Building the Kantorovich potential of three electrons on 7 sites of a square lattice

A finite lattice model has three electrons, at most one per site. The sites are A (1,0), B (1,1), C (0,2), D (1,2), E (0,3), F (1,3), G (2,3):

    A
    B
  C D
  E F G

The screened pair energy 200 exp(−r/3)/r is rounded to w = 143, 88, 51, 42, 25, 22 at squared distances r² = 1, 2, 4, 5, 9, 10. The mean occupations are ρ = A 0.5, B 0.95, C 0.35, D 0.45, E 0.25, F 0.25, G 0.25. A plan is a mixture of configurations (lists of occupied sites) with these means, and V is the least mean repulsion of any plan. No quantum state with these occupations has less.

The pair energies are
    B  C   D   E   F   G
A 143 42  51  22  25  22
B     88 143  42  51  42
C        143 143  88  42
D             88 143  88
E                143  51
F                    143

Given any potential u on the sites, call a configuration's repulsion minus its sum of u its net energy. If c is the lowest of the 35 net energies, averaging gives V ≥ c + Σ u_i ρ_i. Start from the potential of ρ less the one unit of charge nearest the site (its own first), rounded: u = A 119, B 193, C 144, D 213, E 90, F 120, G 76. The lowest is ADE, with c = 161 − 119 − 213 − 90 = −261, so V ≥ −261 + 460.6 = 199.6.

If every lowest configuration has at most k electrons in a set S, but ρ(S) > k, raising u on S by δ gains δ(ρ(S) − k), until a fuller configuration ties. Each step scans many sets for an S with a large gain. It lists the configurations that are lowest, then one that ties with them soonest and its present net energy.
1. S = AB has ρ = 1.45 but gets 1 from ADE. ABF has 2 there, at 219 − 119 − 193 − 120 = −213, so δ = 48. Now u = (167, 241, 144, 213, 90, 120, 76), c = −309, V ≥ 221.2.
2. S = BCD has ρ = 1.75 but gets 1 from ABF, ADE. BCG has 2 there, at 172 − 241 − 144 − 76 = −289, so δ = 20. Now u = (167, 261, 164, 233, 90, 120, 76), c = −329, V ≥ 236.2.
3. S = BE has ρ = 1.2 but gets 1 from ABF, ADE, BCG. ABE has 2 there, at 207 − 167 − 261 − 90 = −311, so δ = 18. Now u = (167, 279, 164, 233, 108, 120, 76), c = −347, V ≥ 239.8.
4. S = ABCD has ρ = 2.25 but gets 2 from ABE, ABF, ADE, BCG, BDE. ABD has 3 there, at 337 − 167 − 279 − 233 = −342, so δ = 5. Now u = (172, 284, 169, 238, 108, 120, 76), c = −357, V ≥ 241.05.
5. S = CDF has ρ = 1.05 but gets at most 1 from ABD, ABE, ABF, ADE, BCG, BDE. BCF has 2 there, at 227 − 284 − 169 − 120 = −346, so δ = 11. Now u = (172, 284, 180, 249, 108, 131, 76), c = −368, V ≥ 241.6.
6. S = ABCE has ρ = 2.05 but gets 2 from ABD, ABF, ADE, BCF, BCG, BDE. ABC has 3 there, at 273 − 172 − 284 − 180 = −363, so δ = 5. Now u = (177, 289, 185, 249, 113, 131, 76), c = −378, V ≥ 241.85.

The lowest configurations can now be mixed into ρ, and such a plan attains the bound:
probability | configuration | repulsion | sum of u
0.25 | BCG | 88 + 42 + 42 = 172 | 550
0.2 | ABD | 143 + 51 + 143 = 337 | 715
0.2 | ABF | 143 + 25 + 51 = 219 | 597
0.2 | BDE | 143 + 42 + 88 = 273 | 651
0.05 | ABC | 143 + 42 + 88 = 273 | 651
0.05 | ADE | 51 + 22 + 88 = 161 | 539
0.05 | BCF | 88 + 51 + 88 = 227 | 605
Hence V = 0.25·172 + 0.2·337 + 0.2·219 + 0.2·273 + 0.05·273 + 0.05·161 + 0.05·227 = 241.85, which is 79.34 below the mean field, Σ_{i<j} w_ij ρ_i ρ_j = 321.19. Relative to that 79.34, the gap was 53% initially, 26% after step 1, 2.6% after step 3 and 0.32% after step 5.

A state with this density exceeds V by its mean net energy above c. The next configurations are ACD (3 above), ABE (6 above), BCD (29 above), BEG (35 above), ADG (37 above) and BDG (37 above). So any state with this density, quantum or classical, whose repulsion is at most 242.15 has at least 90% of its probability on the seven lowest ones.